Sharing out the kinetic energy in LiHeH₂⁶⁺ as a fork

Nucleus 1 (charge 2) is at (0,0,0); nuclei 2,3 (charge 1) are at height z = 0.72, 0.6 from the z axis, at azimuths 0° and 180°; nucleus 4 (charge 3) is at (0,0,−1.2). They are held fixed. An electron in ℝ³, at distances r₁, …, r₄ from them, has H = −½Δ − 2/r₁ − 1/r₂ − 1/r₃ − 3/r₄ in atomic units. How well do fragments of fewer than 4 nuclei bound its ground energy E from below?

Bounds are rounded outwards (lower ones down, upper ones up). Gaps, and the percentages of them closed, come from the printed bounds.

The point group C₂v makes the sites within {2,3} equivalent. The distances are
site | to 1 | to 2 | to 3 | to 4
1 | 0 | 0.937 | 0.937 | 1.2
2 | 0.937 | 0 | 1.2 | 2.01
4 | 1.2 | 2.01 | 2.01 | 0

If H is an average of Hamiltonians with charges on fewer sites, E is at least the average of their ground energies, since H's ground state is a trial state for each of these fragments. If each fragment's weight is shared among its images under C₂v, it's enough to match the total charges 2 on {1}, 2 on {2,3} and 3 on {4}. Single atoms do best with charge 7 each and the weights 2/7, 2/7 and 3/7, which gives E ≥ −24.5. For more sites, a search with linear programs picks weights, and charges in steps of 0.5. Pairs are certified in spheroidal coordinates, larger fragments by Birman–Schwinger.

With nearest-neighbour pairs:
−½Δ − 3/r₁ − 5/r₄ (sites 1.2 apart) ≥ −15.03, weight 1/5
−½Δ − 3.5/r₁ − 5/r₄ ≥ −15.45, weight 2/5
−½Δ − 5/r₂ ≥ −12.5, weight 2/5
The charges add up: (1/5)(3) + (2/5)(3.5) = 2 on {1}; (2/5)(5) = 2 on {2,3}; (1/5)(5) + (2/5)(5) = 3 on {4}. So E ≥ −(1/5)(15.03) − (2/5)(15.45) − (2/5)(12.5) ≥ −14.19.

With all pairs:
−½Δ − 3.5/r₁ − 3.5/r₂ (sites 0.937 apart) ≥ −10.70, weight 1/7
−½Δ − 3.5/r₁ − 3.5/r₄ (sites 1.2 apart) ≥ −9.55, weight 3/7
−½Δ − 3.5/r₂ − 3.5/r₄ (sites 2.01 apart) ≥ −7.94, weight 3/7
The charges add up: (1/7)(3.5) + (3/7)(3.5) = 2 on {1}; (1/7)(3.5) + (3/7)(3.5) = 2 on {2,3}; (3/7)(3.5) + (3/7)(3.5) = 3 on {4}. So E ≥ −(1/7)(10.70) − (3/7)(9.55) − (3/7)(7.94) ≥ −9.03.

With triples:
−½Δ − 2/r₁ − 2/r₂ − 3/r₄ (sites 0.937, 1.2, 2.01 apart) ≥ −7.43, weight 1
Its images average to H, so E ≥ −7.43.

All 4 nuclei together, with 14 Sturmian shells each, give −7.402 ≤ E ≤ −7.355 in 1.8 s. Gaps are measured from −7.355.
fragments | site sets tried | lower | gap/(−E) | previous gap closed | added time
atoms | 3 | −24.5 | 233% | – | –
nearest-neighbour pairs | 2 | −14.19 | 93% | 60% | 0.3 s
all pairs | 4 | −9.03 | 23% | 75% | 0.1 s
triples | 3 | −7.43 | 1.0% | 96% | 5.6 s
About 38% of the last gap is slack in the fragments' own floors, judging by uncertified energies.

By weight, the chosen pairs are 1.51 apart, against 1.38 over all 6 pairs. Searching again without one pair and its equivalents takes −9.03 to −13.50 for {1,4}, −10.66 for {2,4} and −9.09 for {1,2}. The pair bound lets each fragment choose its own state, with these uncertified moments:
state | ⟨−½Δ⟩ | ⟨1/r⟩ at 1 | ⟨1/r⟩ at 2,3 | ⟨1/r⟩ at 4
{1,2}, charges 3.5, 3.5 | 5.62 | 2.33 | 2.33 | –
{1,4}, charges 3.5, 3.5 | 5.35 | 2.13 | – | 2.13
{2,4}, charges 3.5, 3.5 | 5.83 | – | 1.97 | 1.97
all 4 | 3.9 | 1.18 | 0.608 | 2.55
On average they pay 5.59 of kinetic energy for 14.6 of attraction, where the real state pays 3.9 for 11.3.

The nuclei repel by at least 13.08, so the −14.19 from nearest-neighbour pairs, unlike the atoms' bound, puts this geometry above −4.5, the energy of Li²⁺ and 3 distant bare nuclei.